A ladder of bounds on the lowest ¹A₁′, ³A₂″ and ³E′ levels of two electrons on six charges 3/2 (centred trigonal bipyramid, R = 1.5 bohr)

Two electrons move in the continuum around fixed point charges: X(2) and X(3) are the poles of a trigonal bipyramid and X(4), X(5) and X(6) its equator, all at a distance R from X(1) at its centre, where R = 1.5. In atomic units Ĥ = h₁ + h₂ + 1/r₁₂, with h = −∇²/2 − (3/2)/r_X(1) − (3/2)/r_X(2) − (3/2)/r_X(3) − (3/2)/r_X(4) − (3/2)/r_X(5) − (3/2)/r_X(6). Energies omit the Coulomb energy among the centres, 5·(9/4)/1.5 + 6·(9/4)/2.1213 + 3·(9/4)/2.5981 + (9/4)/3 ≈ 17.212. The point group is D3h, with X(1) at (0, 0, 0), X(2) at (0, 0, 1.50) and X(4) at (1.50, 0, 0) and the others placed by symmetry. In each of the sectors ¹A₁′ (totally symmetric), ³A₂″ (transforming like z) and ³E′ (transforming like x), the levels are E₀ ≤ E₁ ≤ …, with each multiplet counted once. Enclose E₀.

Bounds are rounded outwards (lower ones and ρ down, upper ones up). Percentage gaps come from the printed numbers.

The simplest bound unites the centres. With the hydrogen-like g_A = −∇²/2 − 9/r_A, h = (1/6)g_X(1) + (1/6)g_X(2) + (1/6)g_X(3) + (1/6)g_X(4) + (1/6)g_X(5) + (1/6)g_X(6), so dropping the repulsion and filling each g's shells gives at least −81 for singlets (1s²) and −50.625 for triplets (1s 2s). The states of h below −2.09 are counted by the eigenvalues above 1 of its Birman–Schwinger kernel. Expanding that in 1224 Sturmians, with a bound on the rest, shows that eigenvalue number 23 is at most 0.979, so there are only 22: 6×a₁′ + 3×a₂″ + 4×e′ + 2×e″ + a₂′. Gaussian orbitals |i⟩ approximate those, and e′ + e″ + a₂″ more allow for correlation. Bounds on their residuals prove h ≥ Σ eᵢ|i⟩⟨i| − 2.09(1 − P), where P projects on all 27. These are the main ones used below, with their radius about the centre of charge, their mean inverse distance from each kind of centre (which shows where they sit) and their e:

orbital | √⟨r²⟩ | ⟨1/r_X(1)⟩ | ⟨1/r_X(2)⟩ | ⟨1/r_X(4)⟩ | e
1a₁′ | 0.991 | 1.61 | 0.68 | 0.67 | −6.097
1a₂″ | 1.51 | 0.78 | 1.00 | 0.52 | −4.794
1e′ | 1.52 | 0.78 | 0.52 | 0.83 | −4.676
2a₁′ | 1.70 | 0.73 | 1.04 | 0.54 | −4.136
3a₁′ | 1.7 | 1.08 | 0.51 | 0.76 | −4.001
2e′ | 1.8 | 0.66 | 0.49 | 0.63 | −3.340
2a₂″ | 2.1 | 0.66 | 0.70 | 0.47 | −2.753
3e′ | 2.6 | 0.56 | 0.40 | 0.47 | −2.610

¹A₁′ has 6·7/2 (a₁′⊗a₁′) + 4·5/2 (a₂″⊗a₂″) + 5·6/2 (e′⊗e′) + 3·4/2 (e″⊗e″) + 1·2/2 (a₂′⊗a₂′) = 53 configurations. ³A₂″ has 6·4 (a₁′⊗a₂″) + 5·3 (e′⊗e″) = 39 configurations. ³E′ has 6·5 (a₁′⊗e′) + 4·3 (a₂″⊗e″) + 5·4/2 (e′⊗e′) + 5·1 (e′⊗a₂′) + 3·2/2 (e″⊗e″) = 60 configurations. Without repulsion a configuration has its bare energy, the sum of its e. A state with an electron outside P is only known to lie above −6.097 − 2.09 = −8.187, a ceiling on every bound from these orbitals. Bazley's projection restores part of the repulsion: by Cauchy–Schwarz, 1/r₁₂ is at least the operator that is (Q r₁₂ Q)⁻¹ on a set Q of configurations and 0 elsewhere, so that replacement lowers every level.

Alone in Q, a configuration is lifted by 1/⟨r₁₂⟩, which is less than its true ⟨1/r₁₂⟩, while the others stay at their bare energies. The lowest few are:

sector | configuration | bare | ⟨r₁₂⟩ | bare + 1/⟨r₁₂⟩ | ⟨1/r₁₂⟩
¹A₁′ | (1a₁′)² | −6.097 − 6.097 = −12.194 | 1.274 | −11.41 | 1.04
¹A₁′ | 1a₁′ 2a₁′ | −6.097 − 4.136 = −10.233 | 1.814 | −9.68 | 0.722
¹A₁′ | 1a₁′ 3a₁′ | −6.097 − 4.001 = −10.098 | 1.749 | −9.53 | 0.870
¹A₁′ | (1a₂″)² | −4.794 − 4.794 = −9.588 | 1.907 | −9.06 | 0.769
³A₂″ | 1a₁′ 1a₂″ | −6.097 − 4.794 = −10.891 | 1.884 | −10.36 | 0.606
³A₂″ | 1a₂″ 2a₁′ | −4.794 − 4.136 = −8.930 | 2.636 | −8.55 | 0.445
³A₂″ | 1a₁′ 2a₂″ | −6.097 − 2.753 = −8.850 | 2.164 | −8.39 | 0.558
³A₂″ | 1a₂″ 3a₁′ | −4.794 − 4.001 = −8.795 | 2.173 | −8.33 | 0.537
³E′ | 1a₁′ 1e′ | −6.097 − 4.676 = −10.773 | 1.867 | −10.24 | 0.610
³E′ | 1a₁′ 2e′ | −6.097 − 3.340 = −9.437 | 1.959 | −8.93 | 0.587
³E′ | 1e′ 2a₁′ | −4.676 − 4.136 = −8.812 | 2.212 | −8.36 | 0.505
³E′ | 1a₁′ 3e′ | −6.097 − 2.610 = −8.707 | 2.577 | −8.32 | 0.470

With Q made of all configurations of the lowest orbitals (10 s in all), each sector's first two levels are bounded as follows:

orbitals | size of Q in ¹A₁′ | E₀ ≥ | E₁ ≥ | size of Q in ³A₂″ | E₀ ≥ | E₁ ≥ | size of Q in ³E′ | E₀ ≥ | E₁ ≥
1 | 1 | −11.410 | −10.233 | 0 | −10.891 | −8.930 | 0 | −10.773 | −9.437
2 | 2 | −11.399 | −10.233 | 1 | −10.361 | −8.930 | 0 | −10.773 | −9.437
4 | 3 | −11.383 | −10.233 | 1 | −10.361 | −8.930 | 1 | −10.238 | −9.437
5 | 5 | −11.375 | −10.098 | 2 | −10.348 | −8.850 | 2 | −10.238 | −9.437
8 | 10 | −11.332 | −9.668 | 3 | −10.340 | −8.850 | 7 | −10.216 | −8.922
12 | 16 | −11.328 | −9.664 | 11 | −10.324 | −8.518 | 10 | −10.214 | −8.922
22 | 41 | −11.318 | −9.652 | 26 | −10.322 | −8.514 | 41 | −10.201 | −8.909
24 | 46 | −11.314 | −9.652 | 28 | −10.322 | −8.514 | 52 | −10.199 | −8.896
27 | 53 | −11.310 | −9.650 | 39 | −10.317 | −8.509 | 60 | −10.198 | −8.895

For a normalized ψ of K symmetrized correlated Gaussians, λ = ⟨Ĥ⟩ is an upper bound and r = (Ĥ − λ)ψ is the residual. If λ < ρ ≤ E₁, then (Ĥ − E₀)(Ĥ − ρ) ≥ 0, which gives Temple's E₀ ≥ λ − ‖r‖²/(ρ − λ). Even with half its kinetic energy, h is certified to stay above −7.8. So with T the electrons' kinetic energy and any s > 0, Ĥ + c ≥ (T + s)/2 for c = 15.6 + s/2. Dividing the product by Ĥ + c discounts the residual's short wavelengths, and gives the weighted bound E₀ ≥ λ − μ(ρ + c)/(ρ − λ) for a certified μ ≥ 2⟨r|(T + s)⁻¹|r⟩. Both norms are rounded up far enough to cover the rounding of λ.

¹A₁′ has ρ = −9.65, s = 2 and c = 16.6:

K | λ | ‖r‖² | μ | Temple's bound | weighted bound | seconds
2 | −11.070 | 3.54 | 0.286 | −13.57 | −12.470 | 0.1
4 | −11.197 | 3.33 | 0.129 | −13.35 | −11.777 | 0.2
8 | −11.235 | 1.96 | 0.0410 | −12.48 | −11.415 | 0.6
16 | −11.2489 | 1.47 | 0.0128 | −12.169 | −11.3046 | 1.6
32 | −11.25341 | 0.703 | 0.00211 | −11.692 | −11.26256 | 5.7
64 | −11.25413 | 0.272 | 0.000309 | −11.424 | −11.25547 | 19
128 | −11.254230 | 0.133 | 3.30×10⁻⁵ | −11.3372 | −11.254373 | 78

In the last row ρ − λ = 1.604230, so the weighted bound subtracts 3.30×10⁻⁵·6.95/1.604230 ≤ 0.000143.

³A₂″ has ρ = −8.509, s = 2 and c = 16.6:

K | λ | ‖r‖² | μ | Temple's bound | weighted bound | seconds
2 | −10.128 | 3.63 | 0.290 | −12.38 | −11.578 | 0.1
4 | −10.243 | 2.96 | 0.111 | −11.96 | −10.761 | 0.2
8 | −10.284 | 2.26 | 0.0378 | −11.56 | −10.457 | 0.5
16 | −10.2981 | 1.04 | 0.00777 | −10.880 | −10.3333 | 1.8
32 | −10.30077 | 0.529 | 0.00155 | −10.597 | −10.30777 | 6.1
64 | −10.301331 | 0.214 | 0.000208 | −10.421 | −10.302270 | 21
128 | −10.301399 | 0.103 | 2.32×10⁻⁵ | −10.3589 | −10.301504 | 80

In the last row ρ − λ = 1.792399, so the weighted bound subtracts 2.32×10⁻⁵·8.091/1.792399 ≤ 0.000105.

³E′ has ρ = −8.895, s = 2 and c = 16.6:

K | λ | ‖r‖² | μ | Temple's bound | weighted bound | seconds
2 | −10.007 | 3.64 | 0.286 | −13.29 | −11.989 | 0.09
4 | −10.114 | 2.86 | 0.110 | −12.47 | −10.810 | 0.2
8 | −10.152 | 1.93 | 0.0450 | −11.69 | −10.428 | 0.5
16 | −10.1713 | 1.18 | 0.0107 | −11.096 | −10.2359 | 1.7
32 | −10.1750 | 0.607 | 0.00234 | −10.650 | −10.1891 | 5.1
64 | −10.17584 | 0.336 | 0.000363 | −10.439 | −10.17803 | 20
128 | −10.175961 | 0.128 | 5.54×10⁻⁵ | −10.2759 | −10.176295 | 77

In the last row ρ − λ = 1.280961, so the weighted bound subtracts 5.54×10⁻⁵·7.705/1.280961 ≤ 0.000334.

Here are the lower bounds together. In brackets is each one's gap to the best upper bound, relative to the ionization energy (the ion's ground energy, from a separate trial function, less this level's upper bound: −6.095 + 11.254 = 5.159 for ¹A₁′, −6.095 + 10.301 = 4.206 for ³A₂″, −6.095 + 10.175 = 4.080 for ³E′).

method | ¹A₁′ | ³A₂″ | ³E′
united centres | −81 (1352%) | −50.625 (959%) | −50.625 (991%)
bare | −12.194 (18%) | −10.891 (14%) | −10.773 (15%)
Bazley, one configuration | −11.410 (3.0%) | −10.361 (1.4%) | −10.238 (1.5%)
Bazley, 27 orbitals | −11.310 (1.1%) | −10.317 (0.37%) | −10.198 (0.54%)
Temple | −11.3372 (1.6%) | −10.3589 (1.4%) | −10.2759 (2.4%)
weighted | −11.254373 (0.0028%) | −10.301504 (0.0025%) | −10.176295 (0.0082%)
E₀ ∈ | [−11.254373, −11.254230] | [−10.301504, −10.301399] | [−10.176295, −10.175961]

³A₂″ − ¹A₁′ is in [0.952726, 0.952974], and the first row whose bound on ³A₂″ proves that order is "bare". ³E′ − ¹A₁′ is in [1.077935, 1.078412], and the first row whose bound on ³E′ proves that order is "bare". Adding at least 17.212 for the centres puts ¹A₁′ above 5.957, at least 8.207 above separated centres with one 1s electron on a charge 3/2 and one 1s electron on another charge 3/2 (−9/8 − 9/8 = −2.25). Adding at least 17.212 for the centres puts ³A₂″ above 6.910, at least 9.160 above separated centres with one 1s electron on a charge 3/2 and one 1s electron on another charge 3/2. The lowest triplet is ³A₂″, as the same methods give ³E′ ≥ −10.176295, ³A₁′ ≥ −9.671, ³E″ ≥ −8.949 and at least −8.877 in every other sector. The last trial functions have these means, which are not bounds (Σ runs over the electrons, and equivalent centres are averaged):

state | kinetic energy | r₁₂ | 1/r₁₂ | Σ1/r_X(1) | Σ1/r_X(2) | Σ1/r_X(4)
¹A₁′ | 2.397 | 1.49 | 0.847 | 2.857 | 1.377 | 1.351
³A₂″ | 2.944 | 2.00 | 0.566 | 2.272 | 1.699 | 1.179
³E′ | 2.985 | 1.97 | 0.572 | 2.271 | 1.189 | 1.502